Bounding an observable with 2-RDM conditions: 8 electrons in 7 orbitals of the anion [CH-]=C1CO1 with its C2–C3 bond stretched to 2.10 Å

The anion C₃H₃O⁻ (SMILES [CH-]=C1CO1, with its heavy atoms numbered from the left), with its C2–C3 bond stretched from 1.48 to 2.10 Å. Its heavy atoms lie in the xy plane. Bond lengths in Å: C1–C2 1.21; C1–H5 1.05. We keep 8 electrons in 7 localized RHF/cc-pVDZ orbitals, and freeze the other 22. Filled in the mean field: 1 = σ(C1–H5), 2 = sp(C3), 3 = πz(C1–C2), 4 = π(C1–C2). Empty: 5 = πz*(C1–C2), 6 = π*(C1–C2), 7 = σ*(C1–H5).

H = Σ h_pq E_pq + ½ Σ (pq|rs)(E_pq E_rs − δ_qr E_ps), where E_pq = a_p†a_q + b_p†b_q, and a and b annihilate up and down electrons. Our bounds are for this finite model, defined by these rounded integrals, with h_pq = h_qp, (pq|rs) = (qp|rs) = (rs|pq) and all others zero. Repulsion integrals under 6 were replaced by their mean field. All energies are in millihartree.
h11 = −3050, h22 = −1889, h33 = −2698, h44 = −2715, h55 = −2294, h66 = −2309, h77 = −2098, h14 = −2, h16 = 32, h17 = −345, h24 = 20, h26 = −105, h35 = −168, h46 = −123, h47 = 17, h67 = −39
(11|11) = 696, (11|22) = 155, (11|33) = 387, (11|44) = 393, (11|55) = 377, (11|66) = 369, (11|77) = 657, (22|22) = 603, (22|33) = 205, (22|44) = 210, (22|55) = 226, (22|66) = 251, (22|77) = 153, (33|33) = 480, (33|44) = 439, (33|55) = 471, (33|66) = 438, (33|77) = 384, (44|44) = 482, (44|55) = 437, (44|66) = 470, (44|77) = 390, (55|55) = 508, (55|66) = 471, (55|77) = 374, (66|66) = 514, (66|77) = 366, (77|77) = 675
(13|13) = 23, (14|14) = 24, (15|15) = 29, (16|16) = 27, (17|17) = 154, (26|26) = 14, (34|34) = 21, (35|35) = 125, (36|36) = 13, (37|37) = 15, (45|45) = 15, (46|46) = 127, (47|47) = 17, (56|56) = 20, (57|57) = 20, (67|67) = 18
(11|16) = −21, (11|17) = 17, (11|24) = 16, (11|26) = 28, (11|35) = 114, (11|46) = 111, (11|47) = 10, (11|67) = −7, (22|17) = 14, (22|24) = −11, (22|26) = −55, (22|35) = −36, (22|46) = −46, (22|67) = −6, (33|17) = 82, (33|26) = 28, (33|35) = 8, (33|47) = −10, (33|67) = −9, (44|17) = 84, (44|24) = 6, (44|26) = 32, (44|35) = 13, (44|46) = 17, (44|47) = −8, (55|17) = 83, (55|26) = 29, (55|35) = −29, (55|46) = −25, (55|47) = −7, (55|67) = −9, (66|17) = 81, (66|26) = 31, (66|35) = −32, (66|46) = −39, (66|47) = −8, (66|67) = −8, (77|16) = −19, (77|24) = 16, (77|26) = 27, (77|35) = 112, (77|46) = 109, (77|47) = 9, (77|67) = −7
(13|15) = 24, (13|37) = 15, (13|57) = 18, (14|16) = 23, (14|17) = 9, (14|35) = 7, (14|46) = 11, (14|47) = 16, (14|67) = 17, (15|37) = 17, (15|45) = 6, (15|57) = 21, (16|47) = 15, (16|67) = 19, (17|26) = 8, (17|35) = 33, (17|46) = 33, (17|47) = −6, (17|67) = −7, (24|35) = 12, (24|46) = 16, (34|56) = 17, (35|46) = 99, (36|45) = 13, (37|57) = 16, (46|47) = 7, (47|67) = 16

We want two-sided bounds on A = S4·S5, the spin correlation of π(C1–C2) and πz*(C1–C2), in the lowest singlet. Which conditions matter for it? The variational 2-RDM (two-electron reduced density matrix) lower bound, or bootstrap, is a semidefinite program. Its unknowns are the one- and two-body moments (expectation values), and it minimizes ⟨H⟩ under conditions that the true state meets. The moments that it finds, the minimizer, need not be those of any state. They can be taken real, and averaged over spin rotations and the changes of orbitals' signs that leave H unchanged. We start with the sum rules ⟨N⟩ = 8, ⟨E_pq N⟩ = 8⟨E_pq⟩ and ⟨S²⟩ = 0, and with ⟨O†O⟩ ≥ 0 for every O that removes two electrons (the P condition), adds two (Q) or moves one (G). To bound A, we minimize ⟨A⟩ or ⟨−A⟩ instead, with the ceiling ⟨H⟩ ≤ −11495.17, which is just above the energy of multireference CISD (up to two electrons moved from 2222000 or 2211110). We build several such CI states with the help of the exact eigenvector, and pick one with a small error. At each step we try further conditions, going on to larger ones, up to a limit, if none gains much. We shortlist them by their results, and from that list keep the cheapest that narrows the range at least nine tenths as much as the best. Tables also give the gain in the energy bound.

For orbital 1, say, α1 = a1†a1, β1 = b1†b1, α1′ = 1 − α1, n1 = E11, m1 = 2 − n1, S1 is its spin, and z1, s1 and d1 project on zero, single and double occupation. A configuration lists the number of electrons in each orbital. We compare with a trial state, here the lowest singlet eigenvector, at −11495.804. Its main configurations, with their weights rounded down, are 2222000 94.3%, 2211110 1.7%, 2220020 1.3%, 2202200 1.2%, 0222002 0.62%, 1212101 0.13%. Numbers are computed in floating point unless they are called proved. Proved bounds are rounded outwards. Unproved energies and gains can be off by 1 in their last digit, as we round them so that they add up. Working uses the printed numbers, an expectation value given without working uses the unrounded moments, and a 0 may be a small number rounded.

The trial state has ⟨A⟩ = 0.0036. Adding λA to H, made Hermitian, would change its energy by λ⟨A⟩ − ½χλ² to second order, with χ = 0.00381 per hartree. So actual states with a small extra energy g can shift ⟨A⟩ by about √(2χg). P, Q and G bound the energy by −11501.282, which is g = 6.112 below the ceiling, and that suggests a range of ±0.0068. Diagonalizing H + λA for all λ shows that actual singlet states within that g shift it by −0.0131 and +0.0071 at most.

Step 1. The range is −0.0184 to 0.0202, a width of 0.0386. We always look at the end that is further from the trial state's value. Here that is the lower end, the minimizer of ⟨A⟩. We show a few of the moments, rounded, in units of 10⁻⁴. We mostly pick ones that differ a lot from the trial state's, or that A or a test below depends on.
moment | meaning | trial state | minimizer
d6 | π*(C1–C2) doubly occupied | 153 | 258
z1 | σ(C1–H5) empty | 69 | 97
m3n5 | holes in πz(C1–C2) times electrons in πz*(C1–C2) | 720 | 998
S3·S4 | spin correlation of πz(C1–C2) and π(C1–C2) | −53 | 75
S4·S5 | spin correlation of π(C1–C2) and πz*(C1–C2) | 36 | −184
S5·S6 | spin correlation of πz*(C1–C2) and π*(C1–C2) | −53 | 74
E71² | a pair from σ(C1–H5) to σ*(C1–H5) | −1610 | −1797
Against the trial state, the minimizer changes the terms of H that move no electrons by +15.43. Among the others, it saves most on moving a pair from σ(C1–H5) to σ*(C1–H5) (−2.88), then a pair from πz(C1–C2) to πz*(C1–C2) (−2.84), then a pair from π(C1–C2) to π*(C1–C2) (−2.63).
With K = n5 + n6 + n7 electrons excited, ⟨K(K − 1)⟩/⟨K⟩ would be 1 for double excitations alone. It is 1.08 in the trial state and 1.79 in the minimizer, whose excitations come in larger bunches.

To find the numbered tests, we scan thousands of simple inequalities at the minimizer, and pick a few that it breaks, favouring short ones with a large estimated gain.

(1) X = β1′ + α5 + β5 − α1′ − α3′ takes integer values, so X(X − 1) ≥ 0.
⟨½X(X − 1)⟩ = ⟨α1′ + α3′ − α1′β1′ + α1′α3′ − β1′α3′ − α1′α5 + β1′α5 − α1′β5 + β1′β5 − α3′α5 − α3′β5 + α5β5⟩ = 100 + 286 − 97 + 20 − 27 − 33 + 45 − 45 + 33 − 284 − 215 + 169 = −48, which is impossible. The trial state gives 14.7.

(2) W = S4·S6 − S5·S6 vanishes unless π*(C1–C2) has an unpaired electron. If only orbital 4 has one too, W ≥ −¾, and if only 5 has, W ≥ −¼. If both have, W is 0 in the quartet and ±½√3 in the doublets. So, rounding down, W ≥ −⅞ s6.
⟨⅞ s6 + S4·S6 − S5·S6⟩ = ⅞(113) + (−111) − 74 ≈ −86, which is impossible. The trial state gives 108.

Erdahl's T1 condition is ⟨O†O + OO†⟩ ≥ 0 for any sum O of products of three annihilators. The three-body terms cancel.
(3) This tests the amplitude for moving two electrons from π(C1–C2) and πz*(C1–C2) to πz(C1–C2) and π*(C1–C2) with the T1 operators u = b3a4a5 and v = a3b3a6, writing (u,v) for ⟨u†v + vu†⟩.
(u,u) = ⟨β3α4α5 + β3′α4′α5′⟩ = ⟨α5 + β3′α4′ − β3′α5 − α4′α5⟩ = 309 + 93 − 215 − 179 = 8
(v,v) = ⟨α3β3α6 + α3′β3′α6′⟩ = ⟨α6 + α3′β3′ − α3′α6 − β3′α6⟩ = 314 + 246 − 131 − 116 = 313
(u,v) = ⟨−a3†a6†a5a4⟩ = 152
For O = 2u − v, (O,O) = 4(8) + 313 − 4(152) = −263, which is impossible. The trial state gives 51.

Braces limit O to some orbitals. Three sets in braces give the orbitals for each of O's three factors. Doublet or quartet limits O to that spin. We can ask that a few orbitals have a positive reduced density matrix, with only the electron numbers and spins that the other orbitals can complete. Its higher moments are new unknowns, shared with any other condition on those orbitals. A triangle inequality says that the probabilities of an occupation pattern on three spin orbitals and of its opposite have a nonnegative sum. The Brillouin conditions are ⟨[H, E_pq]⟩ = 0, which holds in any eigenstate.
A condition's cost is its number of Lagrange multipliers: one for an equation or inequality, and r(r + 1)/2 for each spin block with r rows, which makes 3724 for P, Q and G.
To search for good orbitals for a type of condition, we estimate the gains of many choices for the end that we look at, solve with up to three of the most promising, and list the best for that end. Other candidates may just take the orbitals of a numbered test. In all we solve with 13 conditions, and list 9.
condition | cost | energy gain | least ⟨A⟩ | greatest ⟨A⟩ | width
(1) alone | 1 | 0.000 | −0.0170 | 0.0202 | 0.0372
(2) alone | 1 | 0.000 | −0.0178 | 0.0202 | 0.0380
doublet T1 on {3}{3,5}{4,6} | 21 | 0.044 | −0.0140 | 0.0147 | 0.0287
Brillouin conditions | 21 | 0.000 | −0.0184 | 0.0201 | 0.0385
T1 on {3}{3,4}{5,6} | 24 | 0.057 | −0.0149 | 0.0154 | 0.0303
T1 on {3}{3,4,5}{3,5,6} | 61 | 0.086 | −0.0138 | 0.0146 | 0.0284
density matrix of {4,5,6} | 105 | 0.055 | −0.0155 | 0.0126 | 0.0281
T1 on {3,4,5,6} | 220 | 0.182 | −0.0116 | 0.0131 | 0.0247
all triangle inequalities | 728 | 0.052 | −0.0157 | 0.0195 | 0.0352
The Brillouin conditions close 0% of the energy gap, and under 1% of the range. We keep T1 on {3,4,5,6}.

Step 2. We look at the lower end, the minimizer of ⟨A⟩.
moment | meaning | trial state | minimizer
z1 | σ(C1–H5) empty | 69 | 95
S4·S5 | spin correlation of π(C1–C2) and πz*(C1–C2) | 36 | −116
S4·S7 | spin correlation of π(C1–C2) and σ*(C1–H5) | 1 | 24
S5·S6 | spin correlation of πz*(C1–C2) and π*(C1–C2) | −53 | 15
E63E54 | electrons from πz(C1–C2) to π*(C1–C2) and from π(C1–C2) to πz*(C1–C2) | 563 | 1592
⟨K(K − 1)⟩/⟨K⟩ is 1.36, against 1.08 in the trial state.

(4) The spin of σ(C1–H5) can't pair fully with πz(C1–C2) and π(C1–C2) at once. They have spin j ≤ 1, and its product with a spin ½ is at least −(j + 1)/2. So S1·(S3 + S4) ≥ −s1.
⟨s1 + S1·S3 + S1·S4⟩ = 4 + (−10) + (−12) = −18, which is impossible. The trial state gives 8.5.

(5) The spin of π(C1–C2) can couple to σ*(C1–H5) only while that holds one electron, and S4·S7 is −¾ in a singlet and ¼ in a triplet. So S4·S7 ≤ ¼ s7.
⟨¼ s7 − S4·S7⟩ = ¼(16) − 24 = −20, which is impossible. The trial state gives 7.3.

T2 is like T1, but for products of a creator followed by two annihilators. T2′ extends T2 by letting each of its two squares add its own single annihilators, on any of the same orbitals, to O. The stability condition is ⟨[O†, [H, O]]⟩ ≥ 0 for every combination O of the E_pq, which keeps N and S and so can't lower the energy.
We solve with 12 conditions, and list 8.
condition | cost | energy gain | least ⟨A⟩ | greatest ⟨A⟩ | width
(5) alone | 1 | 0.022 | −0.0114 | 0.0131 | 0.0245
density matrix of {4,7} | 15 | 0.023 | −0.0114 | 0.0131 | 0.0245
Brillouin conditions | 21 | 0.001 | −0.0115 | 0.0130 | 0.0245
(4) for every choice of orbitals | 105 | 0.027 | −0.0113 | 0.0130 | 0.0243
T1 on {1,4,6,7} | 220 | 1.308 | −0.0090 | 0.0118 | 0.0208
density matrices of {1,4,7}, {1,6,7} and {4,6,7} | 315 | 0.655 | −0.0095 | 0.0124 | 0.0219
T2′ on {1,4,6,7}†{1}{1,4,6,7} | 744 | 1.208 | −0.0089 | 0.0120 | 0.0209
stability condition | 1225 | 0.000 | −0.0116 | 0.0131 | 0.0247
We keep T1 on {1,4,6,7}.

Step 3. We look at the lower end, the minimizer of ⟨A⟩. The unit is now 10⁻⁵.
moment | meaning | trial state | minimizer
z1 | σ(C1–H5) empty | 690 | 899
S1·S4 | spin correlation of σ(C1–H5) and π(C1–C2) | −97 | −130
S3·S4 | spin correlation of πz(C1–C2) and π(C1–C2) | −528 | 104
S4·S5 | spin correlation of π(C1–C2) and πz*(C1–C2) | 363 | −901
E63E54 | electrons from πz(C1–C2) to π*(C1–C2) and from π(C1–C2) to πz*(C1–C2) | 5632 | 15080
⟨K(K − 1)⟩/⟨K⟩ is 1.28, against 1.08 in the trial state.

(6) X = α1′ + α4′ − β1′ takes integer values, so X(X − 1) ≥ 0.
⟨½X(X − 1)⟩ = ⟨β1′ − α1′β1′ + α1′α4′ − β1′α4′⟩ = 925 − 899 + 205 − 292 = −61, which is impossible. The trial state gives 77.

(7) This tests the amplitude for moving two electrons from σ(C1–H5) and πz*(C1–C2) to πz(C1–C2) and σ*(C1–H5) with the T2 operators u = b1†a1a7, v = b3†a1a5 and w = b4†a1a6.
(u,u) = ⟨α1β1′α7 + α1′β1α7′⟩ = ⟨α1′ − α1′β1′ − α1′α7 + β1′α7⟩ = 925 − 899 − 870 + 855 = 11
(v,v) = ⟨α1β3′α5 + α1′β3α5′⟩ = ⟨α1′ − α1′β3′ − α1′α5 + β3′α5⟩ = 925 − 244 − 342 + 1379 = 1718
(w,w) = ⟨α1β4′α6 + α1′β4α6′⟩ = ⟨α1′ − α1′β4′ − α1′α6 + β4′α6⟩ = 925 − 292 − 151 + 1643 = 2125
(u,v) = ⟨−a7†b3†b1a5⟩ = 462
(u,w) = ⟨−a7†b4†b1a6⟩ = 451
(v,w) = ⟨−a6†b3†b4a5⟩ = −67
For O = 6u − v − w, (O,O) = 36(11) + 1718 + 2125 − 12(462) − 12(451) + 2(−67) = −6851, which is impossible. The trial state gives 942.

We solve with 24 conditions, and list 10. From a long list like this one we also drop some at random, but never the best of all for that end.
condition | cost | energy gain | least ⟨A⟩ | greatest ⟨A⟩ | width
(7) alone | 1 | 0.542 | −0.0070 | 0.0113 | 0.0183
Brillouin conditions | 21 | 0.006 | −0.0089 | 0.0117 | 0.0206
(6) for every choice of orbitals | 42 | 0.067 | −0.0088 | 0.0117 | 0.0205
T2 on {1,3,4}†{1}{5,6,7} | 216 | 0.701 | −0.0067 | 0.0111 | 0.0178
T1 on {1,3}{1,3,5}{1,5,6,7} | 328 | 0.884 | −0.0071 | 0.0110 | 0.0181
T2 on {1,4,7} | 423 | 0.111 | −0.0086 | 0.0116 | 0.0202
T2 on {1,3,7}†{1,3,5}{1,5,7} | 1074 | 0.746 | −0.0072 | 0.0110 | 0.0182
T1 on {1,3,7}{4,5,6,7}{1,3,4,5,6} | 2020 | 1.866 | −0.0048 | 0.0095 | 0.0143
T1 on {1,3,4,5,6,7} | 2695 | 2.161 | −0.0037 | 0.0089 | 0.0126
quartet T2 on {1,3,4,5,7}†{1,4,5,6,7}{3,4,5,6,7} | 2850 | 1.905 | −0.0038 | 0.0093 | 0.0131
We keep T1 on {1,3,4,5,6,7}.

Step 4. We look at the lower end, the minimizer of ⟨A⟩. The unit is now 10⁻⁴.
moment | meaning | trial state | minimizer
S3·S4 | spin correlation of πz(C1–C2) and π(C1–C2) | −53 | 3
S4·S5 | spin correlation of π(C1–C2) and πz*(C1–C2) | 36 | −37
S5·S6 | spin correlation of πz*(C1–C2) and π*(C1–C2) | −53 | 3
E61E74 | electrons from σ(C1–H5) to π*(C1–C2) and from π(C1–C2) to σ*(C1–H5) | −268 | −379
E63E54 | electrons from πz(C1–C2) to π*(C1–C2) and from π(C1–C2) to πz*(C1–C2) | 563 | 1399

We solve with 26 conditions, and list 10.
condition | cost | energy gain | least ⟨A⟩ | greatest ⟨A⟩ | width
Brillouin conditions | 21 | 0.008 | −0.0037 | 0.0089 | 0.0126
T1 on {6,7}{1,2,4}{1,4,7} | 370 | 0.001 | −0.0037 | 0.0089 | 0.0126
density matrix of {1,4,6,7} | 902 | 0.094 | −0.0032 | 0.0088 | 0.0120
doublet T2 on {1,2,4,6,7}†{1,7}{1,4,6} | 1540 | 0.007 | −0.0036 | 0.0089 | 0.0125
T2 on {1,3,4}†{1,3,7}{1,5,6} | 1626 | 0.049 | −0.0029 | 0.0089 | 0.0118
T1 on {1,2,3,4,6,7} | 2695 | 0.032 | −0.0035 | 0.0089 | 0.0124
T2′ on {1,4,6,7} | 2928 | 0.013 | −0.0036 | 0.0089 | 0.0125
T2′ on {1,3,4,5,6,7}†{5,7}{1,3,5,7} | 4035 | 0.000 | −0.0036 | 0.0089 | 0.0125
all of T1 | 6958 | 0.160 | −0.0032 | 0.0087 | 0.0119
quartet T2 on {1,3,4,5,6,7}†{1,3,4,5,6,7}{2,3,4,5,6,7} | 8001 | 0.285 | −0.0025 | 0.0084 | 0.0109
We keep quartet T2 on {1,3,4,5,6,7}†{1,3,4,5,6,7}{2,3,4,5,6,7}.

Step 5. We look at the lower end, the minimizer of ⟨A⟩.
moment | meaning | trial state | minimizer
S3·S4 | spin correlation of πz(C1–C2) and π(C1–C2) | −53 | −2
S4·S5 | spin correlation of π(C1–C2) and πz*(C1–C2) | 36 | −25
S5·S6 | spin correlation of πz*(C1–C2) and π*(C1–C2) | −53 | −3
E64² | a pair from π(C1–C2) to π*(C1–C2) | −2361 | −2391
E63E54 | electrons from πz(C1–C2) to π*(C1–C2) and from π(C1–C2) to πz*(C1–C2) | 563 | 1303

We solve with 20 conditions, and list 10.
condition | cost | energy gain | least ⟨A⟩ | greatest ⟨A⟩ | width
Brillouin conditions | 21 | 0.002 | −0.0025 | 0.0084 | 0.0109
all triangle inequalities | 728 | 0.000 | −0.0025 | 0.0084 | 0.0109
T1 on {1,2,4,5,6} | 875 | 0.000 | −0.0025 | 0.0084 | 0.0109
density matrix of {3,4,5,6} | 902 | 0.179 | −0.0020 | 0.0078 | 0.0098
quartet T2 on {1,2,4,6,7} | 1275 | 0.001 | −0.0025 | 0.0084 | 0.0109
T1 on {1,2,3,4,6,7} | 2695 | 0.009 | −0.0025 | 0.0084 | 0.0109
quartet T2 on {1,2,3,4,5,6} | 4095 | 0.000 | −0.0025 | 0.0084 | 0.0109
all of T1 | 6958 | 0.049 | −0.0024 | 0.0083 | 0.0107
T2′ on {3,4,5,6,7} | 10455 | 0.038 | −0.0024 | 0.0081 | 0.0105
T2′ on {2,3,4,5,6,7}†{3,4,5,6}{2,3,4,5,6} | 14076 | 0.013 | −0.0025 | 0.0082 | 0.0107
We keep the density matrix of {3,4,5,6}.

In one more step we solve with 9 conditions, but the one that we would keep narrows the range by only 4%. We stop without it.

For comparison, we add whole conditions to P, Q and G in place of ours.
condition | cost | energy gap | width | width with the Brillouin conditions too
all of T1 | 6958 | 1.667 | 0.0119 | 0.0119
all of T2′ | 74781 | 0.444 | 0.0071 | 0.0071

For the conditions that we kept, the Lagrange multipliers write A and −A as constants plus terms with nonnegative expectation values (sum-of-squares certificates, too long to print). Rounding them and the trial state, checking in exact arithmetic and rounding the result outwards proves −0.0020 ≤ ⟨A⟩ ≤ 0.0078.